Ranking 5 shapes of H₅⁴⁺

Shape I: Sites 1–5 are fixed at (0,0,0), (0,0,2), (1,1,1), (2,2,0) and (2,2,2), in units of 2.8/√3.
Shape II: Sites 1–5 are fixed at (0,1,0), (1,0,1), (2,1,0), (3,2,1) and (4,1,0), in units of 2.8/√3.
Shape III: Sites 1–5 are fixed at (0,0,1), (0,1,0), (0,1,2), (1,1,1) and (2,2,1), in units of 2.8/√2.
Shape IV: Sites 1–5 are fixed at (0,1,1), (1,0,0), (1,0,1), (1,1,1) and (2,1,1), in units of 2.8.
Shape V: Sites 1–5 are fixed in the xy plane at (0,0), (2,0), (3,1), (5,1) and (7,1), with x in units of 1.4 and y in units of 1.4√3.
Each site holds a proton. An electron in ℝ³ has H = −½Δ − Σ Zᵢ/rᵢ in atomic units, Zᵢ being the 5 charges and rᵢ its distances to them. How do I, II, III, IV and V rank by the ground energy E, and by E + U with the nuclear repulsion U?

Bounds are rounded outwards (lower ones down, upper ones up). Differences and the percentage come from the printed bounds.

First, each one's point group, its repulsion, and the upper bound from an atomic orbital exp(−Zᵢrᵢ) on the best site:
I (D₂h): U = 4/2.8 + 2/√(31.36/3) + 2/√(62.72/3) + 2/5.6 is in [2.8417, 2.8418]. Site 3 feels the potential 4/2.8 ≈ 1.43, and gives E ≤ −1.90.
II (C₂): U = 4/2.8 + 2/√(31.36/3) + 1/√(62.72/3) + 2/√(86.24/3) + 1/√(125.44/3) is in [2.7935, 2.7936]. Site 3 feels the potential 2/2.8 + 2/3.23 ≈ 1.33, and gives E ≤ −1.81.
III (Cs): U = 6/2.8 + 1/√15.68 + 2/√23.52 + 1/5.6 is in [2.9863, 2.9864]. Site 4 feels the potential 4/2.8 ≈ 1.43, and gives E ≤ −1.90.
IV (Cs): U = 4/2.8 + 3/√15.68 + 2/√23.52 + 1/5.6 is in [2.7771, 2.7772]. Site 4 feels the potential 3/2.8 + 1/3.96 ≈ 1.32, and gives E ≤ −1.80.
V (Cs): U = 4/2.8 + 2/√23.52 + 1/5.6 + 2/√54.88 + 1/√101.92 is in [2.3885, 2.3886]. Site 3 feels the potential 2/2.8 + 1/4.85 + 1/5.6 ≈ 1.10, and gives E ≤ −1.58.

By Lieb's monotonicity theorem, E can't fall if none of the 10 distances shrinks.
E(II) ≤ E(V): going from one to the other stretches R₁₃ from 3.23 to 4.85, R₁₄ from 5.36 to 7.41, R₁₅ from 6.47 to 10.1, R₂₄ from 4.57 to 4.85, R₂₅ from 5.36 to 7.41 and R₃₅ from 3.23 to 5.6.
E(III) ≤ E(V): sending III's sites 1–5 to V's 2, 1, 3, 4, 5 stretches R₁₄ from 2.8 to 4.85, R₁₅ from 5.6 to 7.41, R₂₃ from 3.96 to 4.85, R₂₄ from 2.8 to 7.41, R₂₅ from 4.85 to 10.1 and R₃₅ from 4.85 to 5.6.

Write E = −k²/2. Relative to −½Δ + k²/2, each k/rᵢ has the eigenvalue 1/n on the nth shell of Sturmians (hydrogen orbitals with exponent k) about its site. Raising these to 1/(N+1) past shell N can only strengthen the attraction, and dropping them only weaken it, so finite matrices enclose E (Birman–Schwinger). The table has these enclosures, and how many of the 10 pairs they order.
N | I | II | III | IV | V | by E | by E+U | time
2 | [−2.77, −1.15] | [−2.77, −1.13] | [−2.78, −1.24] | [−2.77, −1.12] | [−2.76, −0.98] | 0 | 0 | 0.1 s
4 | [−2.03, −1.75] | [−1.99, −1.67] | [−2.10, −1.84] | [−1.99, −1.71] | [−1.88, −1.38] | 0 | 0 | 0.1 s
6 | [−1.973, −1.924] | [−1.918, −1.858] | [−2.042, −1.991] | [−1.930, −1.880] | [−1.74, −1.57] | 8 | 7 | 0.2 s
8 | [−1.962, −1.940] | [−1.905, −1.881] | [−2.032, −2.011] | [−1.918, −1.895] | [−1.706, −1.648] | 9 | 8 | 0.7 s
11 | [−1.9564, −1.9478] | [−1.8992, −1.8894] | [−2.0266, −2.0186] | [−1.9123, −1.9035] | [−1.694, −1.673] | 10 | 10 | 6.8 s

With the best bounds above, the differences in E are I − III in [0.062, 0.079], IV − I in [0.035, 0.053], II − IV in [0.004, 0.023] and V − II in [0.195, 0.227]. So III < I < IV < II < V. The widest enclosure is 6.5% of the least difference between III and V, 0.3246. Despite a smaller U, IV binds the electron better than II. The single orbitals wrongly put II below IV. The differences in E + U are IV − V in [0.149, 0.180], I − IV in [0.011, 0.030], II − I in [0.000, 0.019] and III − II in [0.055, 0.074]. So V < IV < I < II < III. I beats II although its nuclei repel more.